Young-diagram inequalities for the SU(4) ladder with staggered dimerization

For each n ∈ ℤ, the sites aₙ and bₙ have four states (colours), P swaps two sites, and

H = Σₙ [4 P(bₙ, aₙ₊₁) + P(aₙ, bₙ₊₁) + 2 P(aₙ, bₙ)].

Bound the ground-state energy per cell, e, in exact rationals.

Bounds and percentage ranges are rounded outwards (lower ends down, upper ends up). The gap and percentages come from the printed bounds.

Averaged over n, let x = ⟨P(bₙ, aₙ₊₁)⟩, y = ⟨P(aₙ, bₙ₊₁)⟩ and z = ⟨P(aₙ, bₙ)⟩, so that e = 4x + y + 2z. A block here is two groups of sites, with one coupling inside each and one between them. The sum P(A) of all swaps in a group equals Σ(column − row) over the boxes of its Young diagram, which has at most four rows and is written by row lengths. The swaps across are P(A; B) = P(A ∪ B) − P(A) − P(B), and α⊗β → γ gives the diagrams of A, B and A ∪ B. A block's lowest level, averaged over its images under the lattice's symmetries, is a linear inequality on the means, and a linear program combines these.

Single bonds give x ≥ −1, y ≥ −1 and z ≥ −1, so e ≥ −4 − 1 − 2 = −7. Such blocks of three, four, five or six gain nothing in x, y and z alone.

Bring in the uncoupled p = ⟨P(aₙ, aₙ₊₁) + P(bₙ, bₙ₊₁)⟩/2, which must cancel in the end:
- P(a₁, b₁, a₃, b₃; a₂, b₂) is least for [211]⊗[2] → [2211], at −5 + 2 − 1 = −4, tied with [22]⊗[11] → [2211], [22]⊗[2] → [222] and [31]⊗[11] → [3111], so x + y + 2p ≥ −2.
- 2P(a₁, a₂; b₁) − P(a₁, a₂) is least for [11]⊗[1] → [111], at 2(−3 + 1) − (−1) = −3, tied with [2]⊗[1] → [21], so 2x + 2z − p ≥ −3.
Then e = (3/2)x + (1/2)(x + y + 2p) + (2x + 2z − p) + (1/2)y ≥ −3/2 − 1 − 3 − 1/2 = −6. An optimal point is x = −1, y = −1, z = −1/2, p = 0.

Bring in the uncoupled q = ⟨P(aₙ, aₙ₊₂) + P(bₙ, bₙ₊₂)⟩/2, which must cancel in the end:
- 2P(a₁, a₃; b₂) − P(a₁, a₃) is least for [11]⊗[1] → [111], at 2(−3 + 1) − (−1) = −3, tied with [2]⊗[1] → [21], so 2x + 2y − q ≥ −3.
- P(a₁, a₂, b₂, b₃; b₁, a₃) is least for [211]⊗[2] → [2211], at −5 + 2 − 1 = −4, tied with [22]⊗[11] → [2211], [22]⊗[2] → [222] and [31]⊗[11] → [3111], so x + z + p + q ≥ −2.
Then e = x + (1/5)(x + y + 2p) + (2/5)(2x + 2y − q) + (4/5)(2x + 2z − p) + (2/5)(x + z + p + q) ≥ −1 − 2/5 − 6/5 − 12/5 − 4/5 = −29/5 = −5.8. An optimal point is x = −1, y = −3/5, z = −3/5, p = −1/5, q = −1/5.

All two-group blocks of up to six among seven consecutive sites (ordered a₁, b₁, a₂, …), with 9 unknowns, stay at −29/5. The uncoupled p and q were picked with hindsight, by trying subsets of the means in this program's certificate.

From above, take products of antisymmetrized blocks. A swap is −1 inside one, and between blocks its mean is the chance of equal colours. Periods of 1, 2, 3 and 4 cells were searched.
- Single sites, repeated every cell: give colour 1 to a₁ and colour 2 to b₁. Then x = 0, y = 0 and z = 0, so e ≤ 0.
- Pairs, repeated every two cells: antisymmetrize b₁a₂ in colours {1, 2} and b₂a₃ in colours {3, 4}. Then x = −1, y = 1/2 and z = 0, so e ≤ −7/2 = −3.5.
- Up to four sites, repeated every two cells: antisymmetrize b₁a₂b₂a₃ in a singlet. Then x = −1, y = 1/4 and z = (1/4 − 1)/2 = −3/8, so e ≤ −9/2 = −4.5.

Numerically, weighted clusters of 8 sites certify e ≥ −5.251 (3 s), and a matrix-product state of bond dimension 32 certifies e ≤ −4.939 (6 s). The gap between the rational bounds −29/5 and −9/2 is 1.30, about 19% of the best upper bound's depth below the infinite-temperature energy of 1.75. By the numerical bounds, the rational lower bound's own error is 42 to 67% of that gap.

The matrix-product state has x = −0.8379, y = −0.1289, z = −0.7295, p = −0.2479 and q = 0.2332 (uncertified). Its excess over −29/5, which includes its own error, is the sum of each inequality's slack times its multiplier:

inequality | slack | multiplier | product
x ≥ −1 | 0.1621 | 1 | 0.1621
x + y + 2p ≥ −2 | 0.5374 | 1/5 | 0.1075
2x + 2y − q ≥ −3 | 0.8332 | 2/5 | 0.3333
2x + 2z − p ≥ −3 | 0.1131 | 4/5 | 0.0905
x + z + p + q ≥ −2 | 0.4179 | 2/5 | 0.1672

These products, from the rounded means, add up to 0.8606.